Ground-state energy of a 1:1 mixture of point ions with Z = 3 and 4 in 2 dimensions

Classical point ions of the species P and Q, with charges Z = 3 and 4, fill a plane in the proportions 1:1. The pair energy is Z_i Z_j/r. A rigid background of charge density −1 neutralizes them, so a formula unit takes the area 7. Bound E₀, the infimum of the energy per formula unit PQ over all periodic arrangements, with any cell.

Bounds are rounded outwards (lower ones down, upper ones up). Gaps and other differences come from the printed bounds.

Write 1/r = ∫ exp(−τr²) dτ/√(πτ). Each Gaussian is nonnegative and so is its transform, so it contributes at least the larger of 0 and ½[7π/τ − 25], from the mean density and ΣZ² = 25, before the background removes the first term. They cross at τ = (7/25)π. Integrating gives Onsager's smearing bound, E₀ ≥ −2 × 25 × √(7/25) ≥ −26.458.

Neutral crystals can coexist as thick slabs, and their energies add. The table gives Ewald energies per particle. It has the pure crystals and the best compounds tried (overall or for this composition), whose free parameters are tuned within a range.
formula | structure type | if unmixed | change | value, at most
P | triangular | – | – | −10.187138
Q | triangular | – | – | −15.684126
PQ | alternating rows (b/a = 1.65) | −12.935632 | 0.0094 | −12.926271
PQ | checkerboard | −12.935632 | 0.058 | −12.877216
PQ | honeycomb | −12.935632 | 0.42 | −12.517287
PQ₂ | centred honeycomb | −13.851797 | 0.0035 | −13.848318
PQ₂ | double rows (b/a = 5) | −13.851797 | 0.0070 | −13.844821
P₂Q | centred honeycomb | −12.019467 | 0.00081 | −12.018662
P₃Q | centred kagome | −11.561385 | 0.0067 | −11.554671
The lowest combination with the right composition is P + Q, with E ≤ −25.87126.

More generally, replace each pair energy by a smooth h_ij(r) that is no larger. If the matrix of Fourier transforms ĥ_ij(k) is positive semidefinite, the sum of h over all pairs and self-pairs is a sum of squares over k, so keeping k = 0 alone gives E₀ ≥ [Σ n_i n_j ∫(h_ij − v_ij)/7 − Σ n_i h_ii(0)]/2, where n = 1, 1 and v_ij is the true pair energy. A semidefinite program takes h_ij as a Gaussian-smoothed pair energy plus a polynomial in r² times a Gaussian, and interval arithmetic verifies it. Its dual is the relaxed optimum, a set of neighbour shells (uncertified, and counted only above 0.02 neighbours) that no crystal need have. The table has the nearest shell of each kind of pair. Gaps are relative to the size of the upper bound.
method | P around P | Q around P | Q around Q | lower bound | gap | seconds (per Gaussian width)
Gaussians | – | – | – | −26.458 | 2.3% | –
degree 3 | 0.91 at 1.88 | 5.17 at 2.03 | 1.42 at 2.19 | −25.9038 | 0.13% | 0.3
degree 7 | 1.21 at 1.87 | 4.47 at 2.01 | 1.91 at 2.15 | −25.8827 | 0.044% | 0.5
degree 15 | 1.19 at 1.88 | 4.48 at 2.01 | 1.85 at 2.14 | −25.88078 | 0.037% | 0.7
degree 25 | 1.2 at 1.88 | 4.47 at 2.01 | 1.85 at 2.14 | −25.88073 | 0.037% | 2.0
So −25.88073 ≤ E₀ ≤ −25.87126. For comparison, P has 6 P around P at 1.86; Q has 6 Q around Q at 2.15.

Do the species mix? For one species with Z = 1 at density 1, the same method proves an energy ε of at least −1.9605158 per particle. By scaling, a fully separated state, whatever its crystals, has E ≥ Σ n Z^(3/2) ε ≥ −25.87127, and the pure crystals above give E ≤ −25.87126. No trial state here is below −25.87127, so the bounds only show that mixing saves at most 0.00947 per formula unit.